The order of the low levels of Li₂⁴⁺ beside a charge −1/2 (equilateral triangle, R = 0.6 bohr)

Two electrons move in the continuum around fixed point charges: Li(1), Li(2) and X form an equilateral triangle of side R, where R = 0.6. In atomic units Ĥ = h₁ + h₂ + 1/r₁₂, with h = −∇²/2 − 3/r_Li(1) − 3/r_Li(2) + (1/2)/r_X. Energies omit the Coulomb energy among the centres, −2·(3/2)/0.6 + 9/0.6 = 10. The point group is C2v, with Li(1) at (0, 0.30, −0.04), Li(2) at (0, −0.30, −0.04) and X at (0, 0, 0.48). Levels are numbered 1¹A₁, 2¹A₁, … in each sector. How much of their order can be proved?

Bounds are rounded outwards (lower ones down, upper ones up). Gaps come from the printed numbers.

The states of h below −1.29 are counted by the eigenvalues above 1 of its Birman–Schwinger kernel. Expanding that in 1518 Sturmians, with a bound on the rest, shows that eigenvalue number 15 is at most 0.914, so there are only 14: 7×a₁ + 3×b₂ + 3×b₁ + a₂. Gaussian orbitals |i⟩ approximate those, and 3×b₂ + a₂ + b₁ + 3×a₁ more allow for correlation. Bounds on their residuals prove h ≥ Σ eᵢ|i⟩⟨i| − 1.29(1 − P), where P projects on all 22. These are the main ones used below, with their radius about the centre of |charge|, their mean inverse distance from each kind of centre (which shows where they sit) and their e:

orbital | √⟨r²⟩ | ⟨1/r_Li(1)⟩ | ⟨1/r_X⟩ | e
1a₁ | 0.501 | 2.69 | 1.66 | −9.558
1b₂ | 0.759 | 2.13 | 1.30 | −5.213
1b₁ | 1.11 | 1.14 | 1.01 | −3.424
2a₁ | 1.17 | 1.11 | 1.14 | −3.313
3a₁ | 1.5 | 0.92 | 0.86 | −2.918
2b₂ | 2.1 | 0.74 | 0.59 | −1.984

Without repulsion a configuration has its bare energy, the sum of its e. A state with an electron outside P is only known to lie above −9.558 − 1.29 = −10.848, a ceiling on every bound from these orbitals. Bazley's projection restores part of the repulsion: by Cauchy–Schwarz, 1/r₁₂ is at least the operator that is (Q r₁₂ Q)⁻¹ on a set Q of configurations and 0 elsewhere, so that replacement lowers every level. Here Q holds all 484 products, and the true Ĥ in the same space gives upper bounds (19 s). Each gap is relative to the level's distance below the one-electron ion at −9.557.

level | leading configuration (uncertified) | its bare energy | lower | upper | gap
1¹A₁ | (1a₁)² 99% | −9.558 − 9.558 = −19.116 | −17.283 | −17.146 | 1.8%
1³B₂ | 1a₁ 1b₂ 99% | −9.558 − 5.213 = −14.771 | −13.605 | −13.579 | 0.65%
1¹B₂ | 1a₁ 1b₂ 96% | −9.558 − 5.213 = −14.771 | −13.050 | −12.908 | 4.2%
1³B₁ | 1a₁ 1b₁ 98% | −9.558 − 3.424 = −12.982 | −12.039 | −12.011 | 1.1%
1³A₁ | 1a₁ 2a₁ 96% | −9.558 − 3.313 = −12.871 | −11.957 | −11.928 | 1.2%
1¹B₁ | 1a₁ 1b₁ 95% | −9.558 − 3.424 = −12.982 | −11.923 | −11.854 | 3.0%
2¹A₁ | 1a₁ 2a₁ 93% | −9.558 − 3.313 = −12.871 | −11.849 | −11.785 | 2.9%
2³A₁ | 1a₁ 3a₁ 96% | −9.558 − 2.918 = −12.476 | −11.738 | −11.722 | 0.74%
3¹A₁ | 1a₁ 3a₁ 93% | −9.558 − 2.918 = −12.476 | −11.652 | −11.604 | 2.3%
2³B₂ | 1a₁ 2b₂ 99% | −9.558 − 1.984 = −11.542 | −10.980 | −10.937 | 3.1%

The same calculation puts every other level at −10.920 or above, so exactly 5·1 + 5·3 = 20 states lie lower, counting each level's spin and spatial degeneracy. The proved order is 1¹A₁ < 1³B₂ < 1¹B₂ < 1³B₁ < 1³A₁ < 1¹B₁ < 2¹A₁ < 2³A₁ < 3¹A₁ < 2³B₂. Repulsion puts 1³A₁ below 1¹B₁, although 1a₁ 2a₁ starts 0.111 above 1a₁ 1b₁.

Separate Temple–Lehmann bounds with correlated Gaussians narrow 1¹A₁ to [−17.15488604, −17.15488098], 1³B₂ to [−13.5825703, −13.5825339] and 1¹B₂ to [−12.9282043, −12.9281461].

Where one configuration makes up at least half of both a triplet and a singlet of the same symmetry, the best of these enclosures test Hund's rule. The means are those of the pure configuration in each spin:

configuration | levels | ⟨r₁₂⟩ | ⟨1/r₁₂⟩ | singlet − triplet | lower level
1a₁ 1b₂ | 1³B₂, 1¹B₂ | 0.956, 0.686 | 1.22, 2.02 | [0.6543296, 0.6544242] | triplet
1a₁ 1b₁ | 1³B₁, 1¹B₁ | 1.17, 1.06 | 1.01, 1.23 | [0.088, 0.185] | triplet
1a₁ 2a₁ | 1³A₁, 2¹A₁ | 1.20, 1.10 | 0.987, 1.19 | [0.079, 0.172] | triplet
1a₁ 3a₁ | 2³A₁, 3¹A₁ | 1.50, 1.47 | 0.779, 0.932 | [0.070, 0.134] | triplet